Charge transfer with three strictly correlated electrons on 6 sites of a honeycomb lattice

A finite lattice model has three electrons, at most one per site. Along two unit vectors at 60°, the sites are A (1,0), B (3,0), C (2,1), D (0,2), E (2,2), F (0,3):

  A   B
     C
  D   E
   F

The Coulomb pair energy 60/r is rounded to w = 60, 35, 30, 23, 20 at squared distances r² = 1, 3, 4, 7, 9. For 0 ≤ x ≤ 1 the mean occupations are ρ = A 0.5, B 1 − x, C 0.5, D x, E 0.4, F 0.6. A plan is a mixture of configurations (lists of occupied sites) with these means, and V(x) is the least mean repulsion of any plan.

The pair energies are
   B  C  D  E  F
A 30 35 35 23 23
B    60 23 35 20
C       35 60 30
D          30 60
E             35

Lower bounds. For a potential u on the sites, let c be the least of repulsion minus summed u over the 20 configurations. Averaging over a plan gives V(x) ≥ c + Σ u_i ρ_i(x), a line of slope u_D − u_B. Each u below is optimal at the stated x, and a configuration that attains c is in brackets.
1. At x = 0, u = (0, 22, 37, 0, 17, 2) has c = 88 − 39 = 49 (ABE) and Σuρ = 48.5 − 22x, so V ≥ 97.5 − 22x.
2. At x = 1, u = (15, 0, 22, 52, 5, 35) has c = 105 − 89 = 16 (ACD) and Σuρ = 41.5 + 52x, so V ≥ 57.5 + 52x.
3. Lines 1 and 2 cross at x ≈ 0.54, where u = (0, 0, 22, 37, 5, 20) has c = 105 − 59 = 46 (ACD) and Σuρ = 25 + 37x, so V ≥ 71 + 37x.
4. Lines 1 and 3 cross at x ≈ 0.45, where u = (0, 22, 37, 30, 7, 22) has c = 73 − 44 = 29 (ABF) and Σuρ = 56.5 + 8x, so V ≥ 85.5 + 8x.

Upper bounds. At both ends, and wherever the highest line changes, a plan attains it:
x = 0: 0.5 BCF + 0.4 ABE + 0.1 ABF costs 0.5·110 + 0.4·88 + 0.1·73 = 97.5.
Lines 1 and 4, x = 12/30 = 0.4: 0.4 ACF + 0.4 BDE + 0.1 ABF + 0.1 BCF costs 0.4·88 + 0.4·88 + 0.1·73 + 0.1·110 = 88.7.
Lines 4 and 3, x = 14.5/29 = 0.5: 0.5 ACF + 0.4 BDE + 0.1 BDF costs 0.5·88 + 0.4·88 + 0.1·103 = 89.5.
Lines 3 and 2, x = 13.5/15 = 0.9: 0.4 ADE + 0.4 CDF + 0.1 ACF + 0.1 BDF costs 0.4·88 + 0.4·125 + 0.1·88 + 0.1·103 = 104.3.
x = 1: 0.5 CDF + 0.4 ADE + 0.1 ADF costs 0.5·125 + 0.4·88 + 0.1·118 = 109.5.
Mixing neighbouring plans attains it in between, so V is exact throughout. Its greatest sag below its end-to-end chord is 14, and relative to that the largest gap was 39% with 2 lines and 11% with 3.

At a kink two potentials are optimal, so their difference stops a combination of counts n from fluctuating:
x | slope | in every optimal plan
0.4 | −22 → 8 | 3n(D) + 2n(F) − n(E) = 2, and also n(DF) = 1
0.5 | 8 → 37 | 9n(D) + 2n(A) − 13n(C) − 20n(B) = −11, and also n(AB) = 1
0.9 | 37 → 52 | n(ADF) = 2
For any bias b between −22 and 8, V(x) − bx is least at x = 0.4.